A correlation in the Ising antiferromagnet in a field on the medial martini lattice with two types of bond

The infinite medial martini lattice has sites A to F in each cell (x,y). With a bare letter meaning cell 0, the bonds of type 1 are the translates of A–B, A–C, B–C, B–D, B–E, C–D, C–F, D–E and D–F; those of type 2 are the translates of A–E(1,−1), A–F(0,−1) and E–F(−1,0). Each site has a spin + or −, and δᵢⱼ is 1 for equal spins and 0 otherwise, while uᵢ is 1 for + and 0 for −. The Boltzmann weight has a factor (1/2)^δᵢⱼ for each bond of type 1, (3/4)^δᵢⱼ for each bond of type 2 and (5/3)^uᵢ for each site. Up to a shift of the energy's zero, that is H = −ΣJσᵢσⱼ − hΣσᵢ with βJ₁ = −0.347, βJ₂ = −0.144 and βh = 0.255. Bound ⟨δᵢⱼ⟩ on sites C and F, averaged over the lattice's symmetries, in any periodic Gibbs state.

Bounds are rounded outwards (lower ones down, upper ones up), and the gaps between them come from the printed numbers.

Averaging over lattice symmetries keeps a state Gibbs. In a Gibbs state any finite set of free sites has Boltzmann probabilities given its boundary (the Dobrushin–Lanford–Ruelle equations), but the boundary's distribution is unknown. So any quantity's average lies between its least and greatest conditional mean, and terms that average to zero by symmetry may be added to it first. The tables give these conditional means, with one boundary state for each distinct row of means, and in each ⟨X⟩ is the wanted average.

Let site 0 = B be free, with the boundary 1 = A, 2 = C, 3 = D, 4 = E. Take X = (δ₀₁ + δ₀₄)/2, Y = (δ₁₂ + δ₃₄)/2, V = u₀ and W = (u₂ + u₃)/2. By symmetry ⟨X⟩ = ⟨Y⟩ and ⟨V⟩ = ⟨W⟩.
boundary | odds +:− | X | Y | V | W | X − (1/4)(X − Y) + (1/13)(V − W) | X − (1/11)(X − Y) − (1/18)(V − W)
++++ | 5:48 | 5/53 | 1 | 5/53 | 1 | 173/689 | 0.227
+++− | 5:12 | 1/2 | 1/2 | 5/17 | 1 | 0.446 | 55/102
++−+ | 5:12 | 5/17 | 1/2 | 5/17 | 1/2 | 0.330 | 0.324
++−− | 5:3 | 1/2 | 1 | 5/8 | 1/2 | 0.635 | 0.539
+−+− | 5:3 | 1/2 | 0 | 5/8 | 1/2 | 0.385 | 0.448
+−−+ | 5:3 | 5/8 | 0 | 5/8 | 0 | 0.517 | 0.533
+−−− | 20:3 | 1/2 | 1/2 | 20/23 | 0 | 0.567 | 0.452
−++− | 5:3 | 3/8 | 0 | 5/8 | 1 | 0.252 | 0.362
−+−− | 20:3 | 3/23 | 1/2 | 20/23 | 1/2 | 0.2513 | 0.144
−−−− | 80:3 | 3/83 | 1 | 80/83 | 0 | 0.351 | 0.070
X − (1/4)(X − Y) + (1/13)(V − W) is least at ++++, so ⟨X⟩ ≥ 173/689. X − (1/11)(X − Y) − (1/18)(V − W) is greatest at +++−, so ⟨X⟩ ≤ 55/102.

Let site 0 = A be free, with the boundary 1 = B, 2 = C, 3 = E(1,−1), 4 = F(0,−1). Take X = (δ₀₁ + δ₀₂)/2, Y = u₀ and V = (u₃ + u₄)/2. By symmetry ⟨Y⟩ = ⟨V⟩.
boundary | odds +:− | X | Y | V | X + (1/15)(Y − V)
++++ | 15:64 | 15/79 | 15/79 | 1 | 161/1185
+++− | 5:12 | 5/17 | 5/17 | 1/2 | 0.280
++−− | 20:27 | 20/47 | 20/47 | 0 | 0.454
+−++ | 15:16 | 1/2 | 15/31 | 1 | 0.466
+−+− | 5:3 | 1/2 | 5/8 | 1/2 | 0.508
+−−− | 80:27 | 1/2 | 80/107 | 0 | 0.550
−−++ | 15:4 | 4/19 | 15/19 | 1 | 0.196
−−+− | 20:3 | 3/23 | 20/23 | 1/2 | 0.155
−−−− | 320:27 | 27/347 | 320/347 | 0 | 0.139
X + (1/15)(Y − V) is least at ++++, so ⟨X⟩ ≥ 161/1185. X is greatest at +−++, +−+− and +−−−, so ⟨X⟩ ≤ 1/2.

Let sites 0 = A and 1 = B be free, with the boundary 2 = C, 3 = E(1,−1), 4 = F(0,−1), 5 = D, 6 = E. Take X = δ₀₁, Y = (δ₀₂ + δ₁₆ + δ₅₆)/3, V = δ₅₆ and W = δ₀₂. By symmetry ⟨X⟩ = ⟨Y⟩, ⟨X⟩ = ⟨V⟩ and ⟨X⟩ = ⟨W⟩.
boundary | odds ++:+−:−+:−− | X | Y | V | W | X − (5/8)(X − Y) + (1/12)(X − V) + (2/17)(X − W) | X − (55/111)(X − Y) + (2/19)(X − V) − (2/11)(X − W)
+++++ | 75:720:320:768 | 0.448 | 439/807 | 1 | 0.422 | 0.465 | 0.433
++++− | 75:180:320:192 | 267/767 | 209/767 | 0 | 255/767 | 0.332 | 0.344
+++−+ | 75:180:320:192 | 267/767 | 50/177 | 0 | 255/767 | 0.338 | 0.349
+++−− | 75:45:320:48 | 123/488 | 0.479 | 1 | 15/61 | 0.332 | 0.285
++−++ | 25:240:60:144 | 169/469 | 39/67 | 1 | 265/469 | 0.422 | 0.440
++−+− | 25:60:60:36 | 61/181 | 1/3 | 0 | 85/181 | 0.347 | 0.395
++−−+ | 25:60:60:36 | 61/181 | 170/543 | 0 | 85/181 | 0.335 | 0.385
++−−− | 25:15:60:9 | 34/109 | 173/327 | 1 | 40/109 | 0.384 | 0.357
+−−++ | 100:960:135:324 | 0.279 | 134/217 | 1 | 0.698 | 0.381 | 0.447
+−−+− | 100:240:135:81 | 181/556 | 0.396 | 0 | 85/139 | 0.363 | 0.447
+−−−+ | 100:240:135:81 | 181/556 | 0.3447 | 0 | 85/139 | 0.3310 | 0.421
+−−−− | 400:240:540:81 | 37/97 | 0.5874 | 1 | 0.5075 | 0.444 | 0.441
−++++ | 75:180:80:48 | 123/383 | 222/383 | 1 | 128/383 | 0.425 | 0.380
−+++− | 75:45:80:12 | 87/212 | 149/636 | 0 | 23/53 | 0.332 | 0.371
−++−+ | 75:45:80:12 | 87/212 | 247/636 | 0 | 23/53 | 0.428 | 0.447
−++−− | 300:45:320:12 | 312/677 | 0.5249 | 1 | 332/677 | 0.452 | 0.441
−+−++ | 25:60:15:9 | 34/109 | 173/327 | 1 | 24/109 | 0.401 | 0.330
−+−+− | 100:60:60:9 | 109/229 | 46/229 | 0 | 69/229 | 0.364 | 0.358
−+−−+ | 100:60:60:9 | 109/229 | 1/3 | 0 | 69/229 | 0.447 | 0.424
−+−−− | 400:60:240:9 | 409/709 | 0.483 | 1 | 249/709 | 0.509 | 0.445
−−−++ | 400:960:135:81 | 0.305 | 0.492 | 1 | 27/197 | 0.384 | 0.294
−−−+− | 1600:960:540:81 | 0.528 | 0.174 | 0 | 0.195 | 0.390 | 0.348
−−−−+ | 1600:960:540:81 | 0.528 | 0.289 | 0 | 0.195 | 0.462 | 0.405
−−−−− | 6400:960:2160:81 | 0.6750 | 0.4473 | 1 | 0.2334 | 0.558 | 0.4477
X − (5/8)(X − Y) + (1/12)(X − V) + (2/17)(X − W) is least at +−−−+, so ⟨X⟩ ≥ 0.3310. X − (55/111)(X − Y) + (2/19)(X − V) − (2/11)(X − W) is greatest at −−−−−, so ⟨X⟩ ≤ 0.4477.

Let sites 0 = B, 1 = C and 2 = D be free, with the boundary 3 = A, 4 = E, 5 = F. Take X = (δ₀₃ + δ₀₄ + δ₁₃ + δ₁₅ + δ₂₄ + δ₂₅)/6.
boundary | X
+++ | 0.384
++− | 0.41591
+−− | 0.387
−−− | 0.25489
X is least at −−−, so ⟨X⟩ ≥ 0.2548. X is greatest at ++−, so ⟨X⟩ ≤ 0.4160.

Using every such identity gives a linear program for the boundary states' probabilities. Each row below adds one set of free sites, which replaces any that it contains. Gaps are relative to |⟨δᵢⱼ⟩ − 1/2|, the distance from random states, which is 0.115 at the last row's midpoint.
region added | unknowns | ⟨δᵢⱼ⟩ ≥ | ⟨δᵢⱼ⟩ ≤ | gap | time
each single site | 20 | 0.339 | 0.431 | 80% | 0.02 s
B, C | 22 | 0.343 | 0.428 | 74% | 0.02 s
A, B | 44 | 0.377 | 0.393 | 14% | 0.02 s
E(1,−1), A | 64 | 0.377 | 0.393 | 14% | 0.04 s
B, C, D | 56 | 0.377 | 0.393 | 14% | 0.04 s
A, B, C | 44 | 0.378 | 0.393 | 13% | 0.03 s
A, B, C, D | 30 | 0.378 | 0.393 | 13% | 0.02 s
A, B, C, D, E | 40 | 0.3829 | 0.3868 | 3.4% | 0.03 s
A, B, C, D, E, F | 36 | 0.3829 | 0.3860 | 2.7% | 0.02 s
B(0,−1), C(0,−1), D(0,−1), F(0,−1), A, B, C | 80 | 0.3845 | 0.3857 | 1.0% | 0.1 s

In row 10, the range is [0.3328, 0.4752] from one region and its own symmetries alone, [0.3807, 0.3894] with identities between single sites and [0.3845, 0.3857] with those between pairs. With the weight (1/2)^(δᵢⱼ) changed to w^(δᵢⱼ), row 10 gives [0.3222, 0.3241] at w = 1/5, [0.3456, 0.3473] at w = 1/3, [0.4291, 0.4296] at w = 2/3 and [0.4665, 0.4667] at w = 4/5.